Temple's bound by hand for the lowest Pᵉ level of charges −2, −1, +4 with masses 3, 1, 20

Particles 1, 2 and 3 have charges −2, −1, +4 and masses 3, 1, 20, and move in continuous space. With ħ = 1,
H = p₁²/6 + p₂²/2 + p₃²/40 − 8/r₁ − 4/r₂ + 2/r₁₂,
where r₁ and r₂ are measured from particle 3 and p₃ = −p₁ − p₂.
The Pᵉ sector has L = 1 and even parity. It has no s orbitals, so its continuum starts at E∞ = −20.86956521…, the 2p energy of the pair (1, 3), whose reduced mass is about 2.609. Enclose its lowest level E₁ with a single exponential, relative to the binding energy B = E∞ − E₁.

Bounds are rounded outwards (lower ones down, upper ones up). Gaps and the final percentages come from the printed numbers.

Removing the recoil. Particle 3's kinetic energy and a share of particle 1's attraction form a hydrogenic problem, with no s wave in this sector, so p₃²/40 − 1.04/r₁ ≥ −20 × 1.04²/8. That leaves an atom with a fixed centre:
H ≥ H′ = p₁²/6 + p₂²/2 − 6.96/r₁ − 4/r₂ + 2/r₁₂ − 2.704

The next level. Removing the positive term 2/r₁₂ lowers the first levels to −22.8696 (2p2p), −21.7584… (2p3p), −21.3696 (2p4p) and −21.1896 (2p5p). On 2p2p, 2p3p and 2p4p, r₁₂ has the matrix D ≈ [1.277, −0.4359, −0.1815; −0.4359, 3.137, −0.9367; −0.1815, −0.9367, 5.757], and by Cauchy–Schwarz 1/r₁₂ is at least the operator that is D⁻¹ on them and 0 elsewhere (Bazley's projection). Adding 2D⁻¹ to their energies gives [−21.2011, 0.2602, 0.0949; 0.2602, −21.0477, 0.1238; 0.0949, 0.1238, −20.9991], with eigenvalues −21.3957, −21.0983 and −20.7539. 2p5p and the higher states stay put, so, rounding down, E₂ ≥ −21.19. With no level in between, (H − E₁)(H + 21.19) ≥ 0, which is Temple's E₁ ≥ ⟨H⟩ − σ²/(−21.19 − ⟨H⟩) for a state with ⟨H⟩ < −21.19 and variance σ².

An uncorrelated function. Take φ = A exp(−10.4r₁ − 0.8r₂), with wⱼ = xⱼ + iyⱼ, A = w₁z₂ − z₁w₂ and θᵢ the angle at particle i:
Hφ/φ = −316/15 − 2/(75r₁) − 2.32/r₂ + 2/r₁₂ − 0.416 cos θ₃.
Here ⟨1/r₁⟩ = 5.2, ⟨1/r₂⟩ = 0.4, ⟨1/r₁₂⟩ ≈ 0.39770 and ⟨cos θ₃⟩ = 0, so ⟨H⟩ ≈ −21.06667 − 0.13867 − 0.92800 + 0.79540 = −21.33794, which rounds up to −21.3379. Also ⟨1/r₁₂²⟩ ≈ 0.20983, ⟨1/r₁²⟩ = 2704/75, ⟨1/(r₁r₁₂)⟩ ≈ 2.0720, ⟨1/r₂²⟩ = 16/75, ⟨1/(r₂r₁₂)⟩ ≈ 0.21028, ⟨cos² θ₃⟩ = 0.2 and ⟨cos θ₃/r₁₂⟩ = 7943/806736. The covariances of 1/r₁, 1/r₂, 1/r₁₂ and cos θ₃ are
[9.01, 0, 0.00396, 0; 0, 0.0533, 0.0512, 0; 0.00396, 0.0512, 0.0517, 0.00985; 0, 0, 0.00985, 0.200].
Weighted by the coefficients in Hφ/φ, the diagonal gives 0.0064 + 0.2869 + 0.2068 + 0.0346 and the cross terms −0.4919, so σ² ≈ 0.0428. Subtracting 0.0428/0.1479 gives −21.628 ≤ E₁ ≤ −21.3379.

A correlated function. Take φ = A exp(−10.4r₁ − 0.8r₂ − 0.1r₁₂):
Hφ/φ = −3161/150 − 2/(75r₁) − 2.32/r₂ + 34/(15r₁₂) − (26/75) cos θ₁ − 0.08 cos θ₂ − 0.416 cos θ₃.
Here ⟨1/r₁⟩ ≈ 5.204, ⟨1/r₂⟩ ≈ 0.4496, ⟨1/r₁₂⟩ ≈ 0.4471, ⟨cos θ₁⟩ ≈ 0.07637, ⟨cos θ₂⟩ ≈ 0.9928 and ⟨cos θ₃⟩ ≈ 0.009546, so ⟨H⟩ ≈ −21.0733 − 0.1388 − 1.0431 + 1.0134 − 0.0265 − 0.0794 − 0.0040 = −21.3517, which rounds up to −21.351. The covariances of 1/r₁, 1/r₂, 1/r₁₂, cos θ₁, cos θ₂ and cos θ₃ are
[9.021, 6.173e-4, 0.004938, −0.07886, 0.01235, −0.009858; 6.173e-4, 0.06720, 0.06420, 0.01235, −0.002807, −2.699e-5; 0.004938, 0.06420, 0.06518, −2.105e-4, −0.002736, 0.01235; −0.07886, 0.01235, −2.105e-4, 0.1993, −5.262e-4, −0.1972; 0.01235, −0.002807, −0.002736, −5.262e-4, 3.166e-4, −5.398e-4; −0.009858, −2.699e-5, 0.01235, −0.1972, −5.398e-4, 0.2001].
Weighted by the coefficients in Hφ/φ, the diagonal gives 0.0064 + 0.3617 + 0.3349 + 0.0240 + 0.000002 + 0.0346 and the cross terms −0.7375, so σ² ≈ 0.0241. Subtracting 0.0241/0.161 gives −21.501 ≤ E₁ ≤ −21.351.

For scale, a separate calculation with 111 Hylleraas terms gives −21.3557722 ≤ E₁ ≤ −21.3557689, whose upper end gives B ≈ 0.486. These are several choices of exp(−αr₁ − βr₂ + γr₁₂), some tuned on a coarse grid:
choice | α, β, γ | E₁ ≤ | σ² | E₁ ≥ | gap/B
hydrogenic | 10.4347…, 1.9047…, 0 | −20.925 | 1.05 | none, as ⟨H⟩ > −21.19 | –
tuned for ⟨H⟩ at γ = 0 | 10.4, 1, 0 | −21.353 | 0.0506 | −21.664 | 0.64
tuned for Temple at γ = 0 | 10.4, 0.8, 0 | −21.3379 | 0.0428 | −21.628 | 0.60
tuned for ⟨H⟩ | 10.4, 0.9, −0.1 | −21.354 | 0.0271 | −21.520 | 0.34
tuned for Temple | 10.4, 0.8, −0.1 | −21.351 | 0.0241 | −21.501 | 0.31
exact cusps | 10.4347…, 1.9047…, 0.75 | −21.196375 | 2.496 | −413 | 810

One more term, ψ = (1 + t f) A exp(−10.4r₁ − 0.8r₂ − 0.1r₁₂), with t chosen for the lower bound:
f | t | E₁ ≤ | σ² | E₁ ≥ | gap/B
r₁₂ | 0.024 | −21.349 | 0.0225 | −21.491 | 0.29
(r₁ − r₂)² | 0.0055 | −21.349 | 0.0192 | −21.470 | 0.25
r₁r₂ | −0.0091 | −21.3519 | 0.01993 | −21.476 | 0.26
r₁ | −0.029 | −21.351 | 0.0196 | −21.473 | 0.25
r₂² | 0.012 | −21.344 | 0.0234 | −21.496 | 0.31
(r₁₂ − r₂) | 0.02 | −21.351 | 0.02273 | −21.493 | 0.29
The table leaves out f = r₁₂², r₁r₂ cos θ₃ and r₂, each of which removes under 3% of the lower bound's error. For f = (r₁ − r₂)², in Lehmann's form, E₁ ≥ −21.19 + ‖(H + 21.19)ψ‖²/⟨ψ|H + 21.19|ψ⟩ ≈ −21.19 − (0.05024 − 1.176t + 162.1t²)/(0.1617 + 2.265t − 5.564t²), which at t = 0.0055 is at least −21.470.

Measured from −21.3557689, that function's upper bound is 1.4% of B higher and its lower bound 24% lower, against 310% without repulsion. Bazley's small matrix itself gives E₁ ≥ −21.396, which is 8.3% lower, and so beats every Temple bound from these one- and two-term functions.